Partition function of an Ising spin glass on a bipyramid over a 5-gon

Spins σ = ±1 on sites a to g have H = −ΣJσσ′ over 15 bonds.
J = 1: ac, ad, ae, af, cg, de, dg, ef
J = −1: ab, bc, bf, bg, cd, eg, fg
Bound ln Z at kT = 2.

Bounds are rounded outwards (lower ones down, upper ones up), and the gaps between them come from the printed numbers.

As a trial state, keep only the tree ab, ae, af, bc, cg, de. Correlations multiply along it, with t = tanh(1/2) = 0.4621, so the other bonds' J⟨σσ⟩ are: ac via b, t²; ad via e, t²; bf via a, t²; bg via c, t²; cd via bae, −t⁴; dg via eabc, t⁵; ef via a, t²; eg via abc, −t⁴; fg via abc, −t⁴. Gibbs–Bogoliubov adds (5t² − 3t⁴ + t⁵)/T to 7 ln 2 + 6 ln cosh(1/2), so ln Z ≥ 6.048. Retuning the tree's correlations gives 6.316, with af moving most, to 0.81.

If a random tree contains each bond with probability ρ, then H is the mean of tree models with couplings J/ρ, and convexity bounds ln Z from above. With the three trees
ab, bf, cd, de, ef, eg
ac, ae, bc, cg, dg, fg
ad, af, bc, bf, bg, eg
equally likely, ln Z ≤ 7 ln 2 + 4 ln cosh(3/2) + 2 ln cosh(3/4) ≤ 8.791. Over all 1,805 spanning trees, ρ is the effective resistance: 37/95 on ab, ac, ad, ae, af, bg, cg, dg, eg, fg; 8/19 on bc, bf, cd, de, ef. That gives 8.669.

Any n sites can hold Σρ ≤ n − 1, and within that limit the best ρ evens out |J|/ρ. The densest part is the whole graph, with Σ|J| = 15 for six tree bonds. So ln Z ≤ 7 ln 2 + 6 ln cosh(5/4) ≤ 8.667, whatever the signs.

Splitting Z by the relative signs of some spins merges them into one, which feels the sum of their fields. Each line bounds one branch's ln Z with its own best ρ, after any constant ΣJσσ′/T among the merged spins.
a = g: field −2b + 2c + 2d; 6 ln 2 + 3 ln cosh(4/3) + 2 ln cosh(3/4) ≤ 6.798
a = −g: field 2e + 2f; 6 ln 2 + 2 ln cosh(5/4) + 3 ln cosh(2/3) ≤ 6.053
a = g = d: field −2b + c + e; 1 + 5 ln 2 + 2 ln cosh(1) + 2 ln cosh(3/4) ≤ 5.84983
a = g = −d: field −2b + 3c − e; −1 + 5 ln 2 + 2 ln cosh(3/2) + 2 ln cosh(3/4) ≤ 4.69315
a = −g = d: field −c + 3e + 2f; 5 ln 2 + 2 ln cosh(3/2) + 2 ln cosh(3/4) ≤ 5.69315
a = −g = −d: field c + e + 2f; 5 ln 2 + 2 ln cosh(1) + 2 ln cosh(3/4) ≤ 4.84983
a = g = d = b: field e − f; 4 ln 2 + 2 ln cosh(3/4) ≤ 3.290
a = g = d = −b: field 2c + e + f; 2 + 4 ln 2 + ln cosh(1) + 2 ln cosh(3/4) ≤ 5.723
a = g = −d = b: field 2c − e − f; −2 + 4 ln 2 + ln cosh(1) + 2 ln cosh(3/4) ≤ 1.723
a = g = −d = −b: field 4c − e + f; 4 ln 2 + ln cosh(2) + 2 ln cosh(3/4) ≤ 4.615
a = −g = d = b: field −2c + 3e + f; 4 ln 2 + ln cosh(3/2) + 2 ln cosh(1) ≤ 4.496
a = −g = d = −b: field 3e + 3f; 4 ln 2 + 2 ln cosh(7/4) ≤ 4.946
a = −g = −d = b: field e + f; 4 ln 2 + 2 ln cosh(3/4) ≤ 3.290
a = −g = −d = −b: field 2c + e + 3f; 4 ln 2 + ln cosh(3/2) + 2 ln cosh(1) ≤ 4.496
The table sums Z over the branches, giving each its own retuned tree for the lower bound. The spins are picked greedily for the upper bound, in an untimed search. Gaps are relative to ln Z − 7 ln 2, which by enumeration is 1.741.
spins merged | ln Z ≥ | ln Z ≤ | gap | time
ag | 6.465 | 7.187 | 41% | 0.06 s
agd | 6.504 | 6.781 | 16% | 0.09 s
agdb | 6.557 | 6.667 | 6.3% | 0.1 s

Of ten rings of 3 bonds, acd, bfg, cdg and deg are frustrated; of 20 rings of 4 bonds, 12 are frustrated. Enumeration gives the levels −9 (×2), −7 (×8), −5 (×14), −3 (×12), … and ln Z = 6.593. Bethe's choice ρ = 1 gives 6.654. At other temperatures, without branching, ln Z is bounded as follows.
T | tree ≥ | exact | reweighted ≤
8 | 4.91 | 4.97 | 5.15
4 | 5.14 | 5.33 | 5.96
1 | 10.05 | 10.22 | 15.74
1/2 | 18.74 | 18.77 | 30.70